A lower bound worked in full for H₃SiPH⁻, (4e, 4o)

The model geometry is Cs, with these bond lengths in Å: Si–P 2.18; Si–H1 1.51; Si–H2, Si–H3 1.53; P–H4 1.44. Angles: H1–Si–P 110°, H2–Si–P 121°, H4–P–Si 92°. Dihedrals: H2–Si–P–H4 −62°, H1–Si–P–H4 180°. H is the Coulomb Hamiltonian of 4 electrons in the 4 natural orbitals of a ¹A′ CASSCF/cc-pVDZ solution, with 15 inner orbitals (12 a′, 3 a″) kept full.

Orbitals (Cs labels; main atomic weights):
1 (a′): σ(Si–H2, Si–H3); H2/H3 1s 54%, Si 3p 27%
2 (a″): σ(Si–H2, Si–H3); H2/H3 1s 65%, Si 3p 31%
3 (a′): σ*(Si–H2, Si–H3); H2/H3 1s 43%, Si 3s 29%
4 (a″): σ*(Si–H2, Si–H3); Si 3p 49%, H2/H3 1s 33%, non-valence 13%

With E_pq = Σ_σ a†_pσ a_qσ, and leaving out the constant energy of the nuclei and inner orbitals, H = Σ h_pq E_pq + ½ Σ (pq|rs)(E_pq E_rs − δ_qr E_ps). The integrals below, rounded to whole millihartrees (mEh), define this finite model, whose lower bounds say nothing about the continuum. Those not related to them by permutation symmetry are zero.
h₁₁ = −1472, h₂₂ = −1340, h₃₃ = −812, h₄₄ = −638, h₁₃ = −1, h₂₄ = 76
(11|11) = 431, (22|22) = 411, (33|33) = 458, (44|44) = 412, (11|22) = 410, (11|33) = 431, (11|44) = 393, (22|33) = 416, (22|44) = 397, (33|44) = 416
(12|12) = 149, (13|13) = 80, (14|14) = 50, (23|23) = 81, (24|24) = 76, (34|34) = 138
(11|13) = −8, (11|24) = −40, (12|14) = −48, (12|23) = −82, (12|34) = 133, (13|22) = −37, (13|24) = 65, (13|33) = −25, (13|44) = −29, (14|23) = 60, (14|34) = −57, (22|24) = −47, (23|34) = −88, (24|33) = −58, (24|44) = −34

Enclose its lowest singlet energy E by a trial state and a certificate short enough to check.

Energy bounds are rounded outwards (lower ones down, upper ones up), and floors on eigenvalues and the certificate's constant are rounded down. Gaps come from the printed energies.

The determinant Φ with occupations |2200⟩ has E₀ = 2h₁₁ + 2h₂₂ + (11|11) + (22|22) + 4(11|22) − 2(12|12) = −3440. These orthogonal functions have its spin:
E₃₂²Φ/2, with coupling to Φ (23|23) = 81, lies −2h₂₂ + 2h₃₃ − (22|22) + (33|33) − 4(11|22) + 4(11|33) + 2(12|12) − 2(13|13) = 1325 above it
E₃₁E₄₂Φ, with squared norm 4 and coupling to Φ 4(13|24) − 2(14|23) = 140
E₃₁²Φ/2, with coupling to Φ (13|13) = 80
E₄₂²Φ/2, with coupling to Φ (24|24) = 76
E₄₁²Φ/2, with coupling to Φ (14|14) = 50
On Φ and these, H − E₀ has the lower triangle [0; 81, 1325; 140, −386, 6352; 80, 149, −6, 1507; 76, 138, −6, 0, 1535; 50, 0, −386, 138, 149, 1743]. The coefficients 1, −0.06, −0.03, −0.04, −0.04, −0.03 give E ≤ −3440 − 16.7241/1.0113 ≤ −3456.53. Full CI, which is numerically exact, gives E ≤ −3466.656, so the correlation energy E₀ − E is 26.656 mEh.

On 4 electrons, H is a sum over pairs of K = (h + h′)/3 + v, where h and h′ act on the pair's two electrons and v is their repulsion. A singlet has on average 3 singlet and 3 triplet pairs. Each costs at least K's lowest eigenvalue for its spin (the D condition). The normalized pair 11 has 2×(−1472)/3 + 431 = −550.3, and 12 has (−1472 − 1340)/3 + 410 ± 149. Here are K's blocks, as rounded lower triangles, each with a floor on its eigenvalues that was proved by exact elimination.
Singlet 11, 13, 22, 24, 33, 44: [−550.3; −11.8, −250.3; 149.0, −116.0, −482.3; −67.9, 193.0, −30.6, −186.3; 80.0, −35.8, 81.0, −124.5, −83.3; 50.0, −80.6, 76.0, −12.3, 138.0, −13.3] ≥ −687.9
Singlet 12, 14, 23, 34: [−378.3; −62.7, −260.3; −119.3, 198.0, −220.3; 125.0, −86.3, −120.7, 70.7] ≥ −466.8
Triplet 12, 14, 23, 34: [−676.3; 33.3, −360.3; −44.7, 68.0, −382.3; 5.0, 27.7, −55.3, −205.3] ≥ −689.0
Triplet 13, 24: [−410.3; 73.0, −338.3] ≥ −455.8
So E ≥ −3×687.9 − 3×689.0 = −4130.7, a gap of 2491% of the correlation energy.

Holes give the Q condition. The full shell has the Fock elements F₁₁ = −1472 + 431 + 2×410 − 149 + 2×431 − 80 + 2×393 − 50 = 1148, F₂₂ = −1340 + 411 + 2×410 − 149 + 2×416 − 81 + 2×397 − 76 = 1211, F₃₃ = −812 + 458 + 2×431 − 80 + 2×416 − 81 + 2×416 − 138 = 1873, F₄₄ = −638 + 412 + 2×393 − 50 + 2×397 − 76 + 2×416 − 138 = 1922, F₁₃ = −27 and F₂₄ = −65, and the energy tr(h + F) = 1892. Its 4 holes have −F for h and the same repulsion, and form 3 singlet and 3 triplet pairs.
Singlet 11, 13, 22, 24, 33, 44: [−334.3; 1.4, −496.0; 149.0, −116.0, −396.3; −67.9, 193.0, −35.8, −571.3; 80.0, −22.6, 81.0, −124.5, −790.7; 50.0, −80.6, 76.0, −17.4, 138.0, −869.3] ≥ −997.8
Singlet 12, 14, 23, 34: [−227.3; −66.3, −580.3; −110.0, 198.0, −531.0; 125.0, −77.0, −124.3, −711.0] ≥ −786.8
Triplet 12, 14, 23, 34: [−525.3; 29.7, −680.3; −54.0, 68.0, −693.0; 5.0, 37.0, −51.7, −987.0] ≥ −1003.5
Triplet 13, 24: [−656.0; 73.0, −723.3] ≥ −770.1
So E ≥ 1892 − 3×997.8 − 3×1003.5 = −4111.9, a gap of 2421%.

Subtracting squares first does better. Let γ_pq = ⟨E_pq⟩ and Γ_pq,rs = Σ_στ ⟨a†_pσ a†_qτ a_sτ a_rσ⟩ = Γ_qp,sr = Γ_rs,pq in a real state, so that ⟨H⟩ = Σ h_pq γ_pq + ½ Σ (pr|qs) Γ_pq,rs. ‖B‖² is ⟨B†B⟩ summed over any spin components, P†_pq = a†_p↑a†_q↓ + a†_q↑a†_p↓ (one term if p = q), and σ_pq = a†_p σ a_q with Pauli's matrices.
s₁ = ‖P†₂₃ − 0.81P†₁₂ + 0.73P†₁₄ − 0.08P†₃₄‖² = 4.3908 − 1.189γ₁₁ − 1.6561γ₂₂ − 1.0064γ₃₃ − 0.5393γ₄₄ + 1.7368γ₁₃ + 1.3426γ₂₄ + 0.6561Γ₁₂,₁₂ + 0.6561Γ₁₂,₂₁ + 0.5329Γ₁₄,₁₄ + 0.5329Γ₁₄,₄₁ + Γ₂₃,₂₃ + Γ₂₃,₃₂ + 0.0064Γ₃₄,₃₄ + 0.0064Γ₃₄,₄₃ − 1.1826Γ₁₂,₁₄ − 1.62Γ₁₂,₂₃ − 1.62Γ₁₂,₃₂ + 0.1296Γ₁₂,₃₄ − 1.1826Γ₁₂,₄₁ + 0.1296Γ₁₂,₄₃ + 1.46Γ₁₄,₂₃ + 1.46Γ₁₄,₃₂ − 0.1168Γ₁₄,₃₄ − 0.1168Γ₁₄,₄₃ − 0.16Γ₂₃,₃₄ − 0.16Γ₂₃,₄₃
s₂ = ‖P†₂₂ + 0.92P†₁₁ + 0.13P†₃₃ + 0.08P†₄₄‖² = 1.8697 − 0.8464γ₁₁ − γ₂₂ − 0.0169γ₃₃ − 0.0064γ₄₄ + 0.4232Γ₁₁,₁₁ + 0.5Γ₂₂,₂₂ + 0.00845Γ₃₃,₃₃ + 0.0032Γ₄₄,₄₄ + 0.92Γ₁₁,₂₂ + 0.1196Γ₁₁,₃₃ + 0.0736Γ₁₁,₄₄ + 0.13Γ₂₂,₃₃ + 0.08Γ₂₂,₄₄ + 0.0104Γ₃₃,₄₄
s₃ = ‖σ₁₁‖² = 3γ₁₁ − 3Γ₁₁,₁₁
s₄ = ‖P†₁₂ + 0.51P†₁₄ + 0.45P†₂₃ + 0.08P†₃₄‖² = 2.938 − 1.2601γ₁₁ − 1.2025γ₂₂ − 0.2089γ₃₃ − 0.2665γ₄₄ − 0.9816γ₁₃ − 1.092γ₂₄ + Γ₁₂,₁₂ + Γ₁₂,₂₁ + 0.2601Γ₁₄,₁₄ + 0.2601Γ₁₄,₄₁ + 0.2025Γ₂₃,₂₃ + 0.2025Γ₂₃,₃₂ + 0.0064Γ₃₄,₃₄ + 0.0064Γ₃₄,₄₃ + 1.02Γ₁₂,₁₄ + 0.9Γ₁₂,₂₃ + 0.9Γ₁₂,₃₂ + 0.16Γ₁₂,₃₄ + 1.02Γ₁₂,₄₁ + 0.16Γ₁₂,₄₃ + 0.459Γ₁₄,₂₃ + 0.459Γ₁₄,₃₂ + 0.0816Γ₁₄,₃₄ + 0.0816Γ₁₄,₄₃ + 0.072Γ₂₃,₃₄ + 0.072Γ₂₃,₄₃
s₅ = ‖P†₁₃ − 0.74P†₂₂ + 0.64P†₂₄ − 0.05P†₄₄‖² = 3.3693 − γ₁₁ − 0.9572γ₂₂ − γ₃₃ − 0.4121γ₄₄ + 1.0112γ₂₄ + Γ₁₃,₁₃ + Γ₁₃,₃₁ + 0.2738Γ₂₂,₂₂ + 0.4096Γ₂₄,₂₄ + 0.4096Γ₂₄,₄₂ + 0.00125Γ₄₄,₄₄ − 1.48Γ₁₃,₂₂ + 1.28Γ₁₃,₂₄ + 1.28Γ₁₃,₄₂ − 0.1Γ₁₃,₄₄ − 0.9472Γ₂₂,₂₄ + 0.037Γ₂₂,₄₄ − 0.064Γ₂₄,₄₄
s₆ = ‖P†₁₁ − 0.98P†₁₃ − 0.87P†₂₄ + 0.09P†₃₃‖² = 4.4427 − 1.9604γ₁₁ − 0.7569γ₂₂ − 0.9685γ₃₃ − 0.7569γ₄₄ + 2.1364γ₁₃ + 0.5Γ₁₁,₁₁ + 0.9604Γ₁₃,₁₃ + 0.9604Γ₁₃,₃₁ + 0.7569Γ₂₄,₂₄ + 0.7569Γ₂₄,₄₂ + 0.00405Γ₃₃,₃₃ − 1.96Γ₁₁,₁₃ − 1.74Γ₁₁,₂₄ + 0.09Γ₁₁,₃₃ + 1.7052Γ₁₃,₂₄ − 0.1764Γ₁₃,₃₃ + 1.7052Γ₁₃,₄₂ − 0.1566Γ₂₄,₃₃
s₇ = ‖σ₁₃ + 0.83σ₂₄ − 0.1σ₃₁ − 0.09σ₄₂‖² = 0.03γ₁₁ + 0.0243γ₂₂ + 3γ₃₃ + 2.0667γ₄₄ − 2.02Γ₁₃,₁₃ − 1.01Γ₁₃,₃₁ − 1.394Γ₂₄,₂₄ − 0.697Γ₂₄,₄₂ + 0.6Γ₁₁,₃₃ + 0.346Γ₁₂,₃₄ + 0.692Γ₁₂,₄₃ − 3.356Γ₁₄,₂₃ − 1.678Γ₁₄,₃₂ + 0.4482Γ₂₂,₄₄
s₈ = ‖σ₂₃ + 0.88σ₁₄ − 0.11σ₃₂ − 0.07σ₄₁‖² = 0.0147γ₁₁ + 0.0363γ₂₂ + 3γ₃₃ + 2.3232γ₄₄ − 1.5586Γ₁₄,₁₄ − 0.7793Γ₁₄,₄₁ − 2.0242Γ₂₃,₂₃ − 1.0121Γ₂₃,₃₂ + 0.3696Γ₁₁,₄₄ + 0.6672Γ₁₂,₃₄ + 0.3336Γ₁₂,₄₃ − 3.5508Γ₁₃,₂₄ − 1.7754Γ₁₃,₄₂ + 0.66Γ₂₂,₃₃
s₉ = ‖E₂₄ + 0.54E₁₃ + 0.1E₃₁ + 0.09E₄₂‖² = 0.01γ₁₁ + 0.0081γ₂₂ + 0.2916γ₃₃ + γ₄₄ + 0.3016Γ₁₃,₃₁ + 1.0081Γ₂₄,₄₂ + 0.108Γ₁₁,₃₃ + 0.2972Γ₁₂,₃₄ + 1.098Γ₁₄,₃₂ + 0.18Γ₂₂,₄₄
s₁₀ = ‖E₁₄ + E₂₃ + 0.09E₃₂ + 0.05E₄₁‖² = 0.0025γ₁₁ + 0.0081γ₂₂ + γ₃₃ + γ₄₄ + 1.0025Γ₁₄,₄₁ + 1.0081Γ₂₃,₃₂ + 0.1Γ₁₁,₄₄ + 0.28Γ₁₂,₄₃ + 2.009Γ₁₃,₄₂ + 0.18Γ₂₂,₃₃

In ⟨H⟩ − 130.3s₁ − 160s₂ − 11.9s₃ − 65s₄ − 101s₅ − 47s₆ − 55.4s₇ − 50.7s₈ − 79s₉ − 41s₁₀, these coefficients change:
constant: −4.3908×130.3 − 1.8697×160 − 2.938×65 − 3.3693×101 − 4.4427×47 ≥ −1611.35
γ₁₁: −1472 + 1.189×130.3 + 0.8464×160 − 3×11.9 + 1.2601×65 + 101 + 1.9604×47 − 0.03×55.4 − 0.0147×50.7 − 0.01×79 − 0.0025×41 ≈ −945.6
γ₂₂: −1340 + 1.6561×130.3 + 160 + 1.2025×65 + 0.9572×101 + 0.7569×47 − 0.0243×55.4 − 0.0363×50.7 − 0.0081×79 − 0.0081×41 ≈ −757.95
γ₃₃: −812 + 1.0064×130.3 + 0.0169×160 + 0.2089×65 + 101 + 0.9685×47 − 3×55.4 − 3×50.7 − 0.2916×79 − 41 ≈ −900.4
γ₄₄: −638 + 0.5393×130.3 + 0.0064×160 + 0.2665×65 + 0.4121×101 + 0.7569×47 − 2.0667×55.4 − 2.3232×50.7 − 79 − 41 ≈ −824.47
γ₁₃: −2 − 1.7368×130.3 + 0.9816×65 − 2.1364×47 ≈ −264.91
γ₂₄: 152 − 1.3426×130.3 + 1.092×65 − 1.0112×101 ≈ −54.09
Γ₁₁,₁₁: 215.5 − 0.4232×160 + 3×11.9 − 0.5×47 ≈ 159.99
Γ₁₂,₁₂: 410 − 0.6561×130.3 − 65 ≈ 259.51
Γ₁₂,₂₁: 149 − 0.6561×130.3 − 65 ≈ −1.49
Γ₁₃,₁₃: 431 − 101 − 0.9604×47 + 2.02×55.4 ≈ 396.77
Γ₁₃,₃₁: 80 − 101 − 0.9604×47 + 1.01×55.4 − 0.3016×79 ≈ −34.01
Γ₁₄,₁₄: 393 − 0.5329×130.3 − 0.2601×65 + 1.5586×50.7 ≈ 385.68
Γ₁₄,₄₁: 50 − 0.5329×130.3 − 0.2601×65 + 0.7793×50.7 − 1.0025×41 ≈ −37.94
Γ₂₂,₂₂: 205.5 − 0.5×160 − 0.2738×101 ≈ 97.85
Γ₂₃,₂₃: 416 − 130.3 − 0.2025×65 + 2.0242×50.7 ≈ 375.16
Γ₂₃,₃₂: 81 − 130.3 − 0.2025×65 + 1.0121×50.7 − 1.0081×41 ≈ −52.48
Γ₂₄,₂₄: 397 − 0.4096×101 − 0.7569×47 + 1.394×55.4 ≈ 397.28
Γ₂₄,₄₂: 76 − 0.4096×101 − 0.7569×47 + 0.697×55.4 − 1.0081×79 = −41.97
Γ₃₃,₃₃: 229 − 0.00845×160 − 0.00405×47 ≈ 227.46
Γ₃₄,₃₄: 416 − 0.0064×130.3 − 0.0064×65 ≈ 414.75
Γ₃₄,₄₃: 138 − 0.0064×130.3 − 0.0064×65 ≈ 136.75
Γ₄₄,₄₄: 206 − 0.0032×160 − 0.00125×101 ≈ 205.36
Γ₁₁,₁₃: −16 + 1.96×47 = 76.12
Γ₁₁,₂₂: 149 − 0.92×160 = 1.8
Γ₁₁,₂₄: −96 + 1.74×47 = −14.22
Γ₁₁,₃₃: 80 − 0.1196×160 − 0.09×47 − 0.6×55.4 − 0.108×79 ≈ 14.86
Γ₁₁,₄₄: 50 − 0.0736×160 − 0.3696×50.7 − 0.1×41 ≈ 15.39
Γ₁₂,₁₄: −80 + 1.1826×130.3 − 1.02×65 ≈ 7.79
Γ₁₂,₂₃: −164 + 1.62×130.3 − 0.9×65 ≈ −11.41
Γ₁₂,₃₂: −74 + 1.62×130.3 − 0.9×65 ≈ 78.59
Γ₁₂,₃₄: 130 − 0.1296×130.3 − 0.16×65 − 0.346×55.4 − 0.6672×50.7 − 0.2972×79 ≈ 26.24
Γ₁₂,₄₁: −96 + 1.1826×130.3 − 1.02×65 ≈ −8.21
Γ₁₂,₄₃: 120 − 0.1296×130.3 − 0.16×65 − 0.692×55.4 − 0.3336×50.7 − 0.28×41 ≈ 25.98
Γ₁₃,₂₂: −164 + 1.48×101 = −14.52
Γ₁₃,₂₄: 266 − 1.28×101 − 1.7052×47 + 3.5508×50.7 ≈ 236.6
Γ₁₃,₃₃: −50 + 0.1764×47 ≈ −41.71
Γ₁₃,₄₂: 120 − 1.28×101 − 1.7052×47 + 1.7754×50.7 − 2.009×41 ≈ −81.78
Γ₁₃,₄₄: −114 + 0.1×101 = −103.9
Γ₁₄,₂₃: 266 − 1.46×130.3 − 0.459×65 + 3.356×55.4 ≈ 231.85
Γ₁₄,₃₂: 130 − 1.46×130.3 − 0.459×65 + 1.678×55.4 − 1.098×79 ≈ −83.85
Γ₁₄,₃₄: −58 + 0.1168×130.3 − 0.0816×65 ≈ −48.08
Γ₁₄,₄₃: −114 + 0.1168×130.3 − 0.0816×65 ≈ −104.08
Γ₂₂,₂₄: −94 + 0.9472×101 ≈ 1.67
Γ₂₂,₃₃: 81 − 0.13×160 − 0.66×50.7 − 0.18×41 ≈ 19.36
Γ₂₂,₄₄: 76 − 0.08×160 − 0.037×101 − 0.4482×55.4 − 0.18×79 ≈ 20.41
Γ₂₃,₃₄: −176 + 0.16×130.3 − 0.072×65 ≈ −159.83
Γ₂₃,₄₃: −116 + 0.16×130.3 − 0.072×65 ≈ −99.83
Γ₂₄,₃₃: −176 + 0.1566×47 ≈ −168.64
Γ₂₄,₄₄: −68 + 0.064×101 ≈ −61.54
Γ₃₃,₄₄: 138 − 0.0104×160 ≈ 136.34
Sharing each, unrounded, among its equal moments gives new integrals, and a new K.
Singlet 11, 13, 22, 24, 33, 44: [−310.43; −8.62, −252.58; 1.80, −10.27, −309.61; −10.06, 77.41, −11.57, −172.16; 14.86, −91.93, 19.36, −119.25, −145.35; 15.39, −73.47, 20.41, −56.26, 136.34, −138.92] ≥ −312.41
Singlet 12, 14, 23, 34: [−309.83; −9.22, −242.28; −10.57, 74.00, −230.10; 26.11, −120.24, −138.85, −23.46] ≥ −312.49
Triplet 12, 14, 23, 34: [−306.85; −1.02, −166.41; −0.85, 157.85, −125.14; 0.13, −16.15, −20.98, −296.96] ≥ −306.89
Triplet 13, 24: [−184.55; 159.19, −88.22] ≥ −302.71
So E ≥ −1611.35 − 3×312.49 − 3×306.89 = −3469.49, a gap of 11%, and with the short trial state −3469.49 ≤ E ≤ −3456.53.

What each square buys, with the weights optimized afresh each time:
square | E ≥ with those up to it | E ≥ with all but it
s₁ | −3882 | −3686
s₂ | −3734 | −3757
s₃ | −3605.8 | −3499.7
s₄ | −3551.8 | −3562.0
s₅ | −3510.4 | −3532.3
s₆ | −3488.9 | −3497.0
s₇ | −3484.5 | −3483.7
s₈ | −3472.6 | −3481.6
s₉ | −3469.3 | −3472.6
s₁₀ | −3468.4 | −3469.3

A semidefinite program over all squares of aa, a†a† and a†a (DQG) certifies −3466.852 (a gap of 0.74%, in 0.03 s). Adding T1 and T2′, the sums of two squares of cubic operators whose three-electron terms cancel, gives −3466.657 (exact but for rounding).